3 to 35 fermions held together by anharmonic springs

N identical fermions move in the three-dimensional continuum at zero total momentum, with H = Σpᵢ²/2m + Σv(rᵢⱼ) over all pairs and v(r) = r² + 0.1 r⁴. Units are ħ = m = 1. All have the same spin. Bound the bottom E of the spectrum for N = 3, 6, 10 and 35.

Bounds are rounded outwards (lower ones down, upper ones up), with each boson energy in the summary rounded up. Gaps come from the printed numbers.

Pairs. At zero total momentum H is the sum over pairs of ap² + v with a = 2/N (Hall–Post), so an even pair is above that operator's lowest even level, and an odd pair above its lowest odd one. Here every pair is odd.
Stars. H is also half the sum, over each choice of a central particle, of the others moving independently around it in ap² + v with a = 1/(N − 1) (Lévy-Leblond). They must fill its levels by Pauli's rule. Let Fₙ be the sum of the lowest n states; labels such as 1p count the levels within a partial wave. A spin state with n particles then contributes [(N − n)Fₙ + nFₙ₋₁]/2.
Upper bounds come from determinants of oscillator orbitals, the lowest being exp(−r²/2s), filled in the order x, y, z, xx, xy, xz, yy, …. With Q quanta, their internal kinetic energy is (Q + (3/2)(N − 1))/2s, and their potential energy is a sum of Talmi integrals Iₖ, the means of v in the densities r²ᵏ exp(−r²/2s). As v is convex in r², any tangent α + λr² lies below it, and that solvable problem bounds E from the same side (envelope theory).

N = 3. At a = 2/3 the even and odd levels are at least 2.660 and 4.551. So E ≥ 3 × 4.551 ≥ 13.65. At a = 1/2 the lowest states are at or above 2.282 (1s) and 3.895 (1p ×3), so E ≥ 1.5 F₂ = 1.5 × 6.177 ≥ 9.26. The determinant has Q = 2 and ⟨H⟩ = 2.5/s + 3I₁. At s = 0.337, I₀, I₁, … ≈ 1.181, 2.082, so ⟨H⟩ ≈ 7.42 + 6.25 and E ≤ 13.67. The tangent at r = 1.33 has α ≈ −0.3129 and λ ≈ 1.354, so E ≥ 3α + 5√(6λ) ≥ 13.31.

N = 6. At a = 1/3 the even and odd levels are at least 1.841 and 3.133. So E ≥ 15 × 3.133 ≥ 46.99. At a = 1/5 the lowest states are at or above 1.409 (1s), 2.388 (1p ×3) and 3.397 (1d ×5), so E ≥ 3 F₅ = 3 × 11.970 ≥ 35.91. The determinant has Q = 7 and ⟨H⟩ = 7.25/s + (29/2)I₁ − 5I₂ + (11/2)I₃. At s = 0.243, I₀, I₁, … ≈ 0.81757, 1.4217, 2.0730, 2.7716, so ⟨H⟩ ≈ 29.84 + 25.49 and E ≤ 55.33. The tangent at r = 1.21 has α ≈ −0.21436 and λ ≈ 1.2928, so E ≥ 15α + 14.5√(12λ) ≥ 53.89.

N = 10. At a = 1/5 the even and odd levels are at least 1.409 and 2.388. So E ≥ 45 × 2.388 ≥ 107.4. At a = 1/9 the lowest states are at or above 1.038 (1s), 1.754 (1p ×3) and 2.487 (1d ×5), so E ≥ 5 F₉ = 5 × 18.735 ≥ 93.6. The determinant has Q = 15 and ⟨H⟩ = 14.25/s + (165/4)I₁ − (45/2)I₂ + (105/4)I₃. At s = 0.192, I₀, I₁, … ≈ 0.6313, 1.089, 1.576, 2.093, so ⟨H⟩ ≈ 74.22 + 64.40 and E ≤ 138.7. The tangent at r = 1.12 has α ≈ −0.1574 and λ ≈ 1.251, so E ≥ 45α + 28.5√(20λ) ≥ 135.4.

N = 35. At a = 2/35 the even and odd levels are at least 0.737 and 1.241. So E ≥ 595 × 1.241 ≥ 738.3. At a = 1/34 the lowest states are at or above 0.525 (1s), 0.881 (1p ×3), 1.243 (1d ×5), 1.251 (2s), 1.610 (1f ×7), 1.622 (2p ×3), 1.981 (1g ×9) and 1.998 (2d ×5), so E ≥ 17.5 F₃₄ = 17.5 × 54.589 ≥ 955.3. The determinant has Q = 105 and ⟨H⟩ = 78/s + ⟨V⟩. At s = 0.105, ⟨H⟩ ≈ 742.9 + 655.5 and E ≤ 1398.4. The tangent at r = 1 has α ≈ −0.1000 and λ ≈ 1.200, so E ≥ 595α + 156√(70λ) ≥ 1370.2.

Summary. The first bound puts every pair in the even level. The gap is between the best lower bound and the upper one, relative to the trial state's kinetic energy.
N | no Pauli rule | parity | stars | envelope | upper bound | gap
3 | 7.98 | 13.65 | 9.26 | 13.31 | 13.67 | 0.27% (parity)
6 | 27.61 | 46.99 | 35.91 | 53.89 | 55.33 | 4.8% (envelope)
10 | 63.4 | 107.4 | 93.6 | 135.4 | 138.7 | 4.4% (envelope)
35 | 438.5 | 738.3 | 955.3 | 1370.2 | 1398.4 | 3.8% (envelope)
Subtracting the energy of a Gaussian state of as many bosons proves that antisymmetry costs at least 13.65 − 7.99 = 5.66 for N = 3, 53.89 − 27.65 = 26.24 for N = 6, 135.4 − 63.5 = 71.9 for N = 10 and 1370.2 − 438.8 = 931.4 for N = 35.